30 spins with all-to-all anisotropic exchange: bounds from sums of squares

30 spins ½ in a fully symmetric state have ferromagnetic couplings along x and ferromagnetic ones along y, in a field (0, 0, 80). On the 31 states of S = 15, with [S_x, S_y] = iS_z,
H = −2 S_x² − S_y² − 80 S_z.
Bound the lowest eigenvalue E.

Bounds are rounded outwards (lower ones down, upper ones up). Gaps and percentages come from the printed numbers, unless stated otherwise.

A coherent state along the unit vector n has ⟨S_x²⟩ = 217.5 n_x² + 7.5, so ⟨H⟩ = −435 n_x² − 217.5 n_y² − 1200 n_z − 22.5. At n = (0, 0, 1), E ≤ −1222.50. At the unrounded minimum the curvatures of ⟨H⟩/S are 22.00 and 51.00, so harmonic fluctuations would lower its −1222.500 by (√51.00 − √22.00)²/4, to −1224.002 (uncertified). With m the projection on the unrounded best n, the states m = 14 and 13 lie 36.5 and 76.0 above m = 15, and |⟨15|H|13⟩| ≈ 10.4. Mixing m ≥ 13 gives E ≤ −1223.904, m ≥ 11 gives E ≤ −1223.968 and m ≥ 7 gives E ≤ −1223.970.

Berezin–Lieb. H is an integral over coherent-state projectors, which resolve the identity, of a function found by S_x → 16 n_x and S_x² → 16·16.5 n_x² − 8. So E is at least that function's minimum on the sphere. The function is −528 n_x² − 264 n_y² − 1280 n_z + 24. Adding 638.88 (n² − 1) and completing squares, E ≥ 24 − 638.88 − 640²/638.88 ≥ −1256.01.

Real squares. Adding 2.58 times the Casimir S_x² + S_y² + S_z² = 240 gives H + 619.2 = 0.58 S_x² + 1.58 S_y² + 2.58 S_z² − 80 S_z. Completing each square, E ≥ −619.2 − 40²/2.58 ≥ −1239.36. Equality would need the sharp values S_x = 0, S_y = 0 and S_z ≈ 15.5, against ΔS_x ΔS_y ≥ |⟨S_z⟩|/2 ≈ 7.75.

Complex squares are positive too, and bring in the commutators:
A = 0.642 S_x + 1.026 iS_y, A†A = 0.412164 S_x² + 1.052676 S_y² − 0.658692 S_z,
B = 2.642 S_z − 39.487, B†B = 6.980164 S_z² − 208.649308 S_z + 1559.223169.
With 2.642 times the Casimir,
H + 634.08 = 0.642 S_x² + 1.642 S_y² + 2.642 S_z² − 80 S_z = A†A/0.642 + B†B/2.642 + r S_y² − 39.487²/2.642,
where r = 1.642 − 1.026²/0.642 ≈ 0.0023 > 0. So E ≥ −634.08 − 39.487²/2.642 ≥ −1224.25.

Diagonalization gives E ≤ −1223.97070, which is about 1.47 below the best coherent state's −1222.500. Gaps are shares of that 1.47. The ground state's unrounded moments give ⟨A†A/0.642⟩ ≈ 0.044, ⟨B†B/2.642⟩ ≈ 0.22 and ⟨r S_y²⟩ ≈ 0.012. The harmonic estimate is too low by 2.1%. The best sums of squares of polynomials of degree d in the spin give these bounds, beside the (uncertified) moments of their dual solutions. Each row has its own certificate, which isn't printed, so d = 1 can beat the rounded squares above.
d | operators | E ≥ | gap | ⟨S_x²⟩ | ⟨S_y²⟩ | ⟨S_z²⟩ | ⟨S_z⟩ | time
1 | 4 | −1224.23691 | 18% | 11.95 | 4.67 | 223.38 | 14.95 | 20 ms
2 | 9 | −1223.97071 | 0.00068% | 11.09 | 5.04 | 223.86 | 14.96 | 60 ms
exact | – | −1223.97071 | – | 11.09 | 5.04 | 223.86 | 14.96 | –

For other spins, with the linear terms multiplied by S/15, the energy, that scale and each method's gap are below. The row S = 15 uses the figures above, and the others unrounded ones.
S | E ≤ | scale | Berezin–Lieb | real squares | d = 1 | d = 2
7/2 | −70.81 | 0.235 | 2817% | 1386% | 87% | ≤0.01%
15/2 | −311.89 | 0.650 | 2362% | 1150% | 37% | ≤0.01%
15 | −1223.97 | 1.47 | 2180% | 1047% | 18% | 0.00068%
30 | −4848.14 | 3.14 | 2079% | 992% | 8.9% | ≤0.01%
60 | −19296.51 | 6.51 | 2027% | 965% | 4.5% | ≤0.01%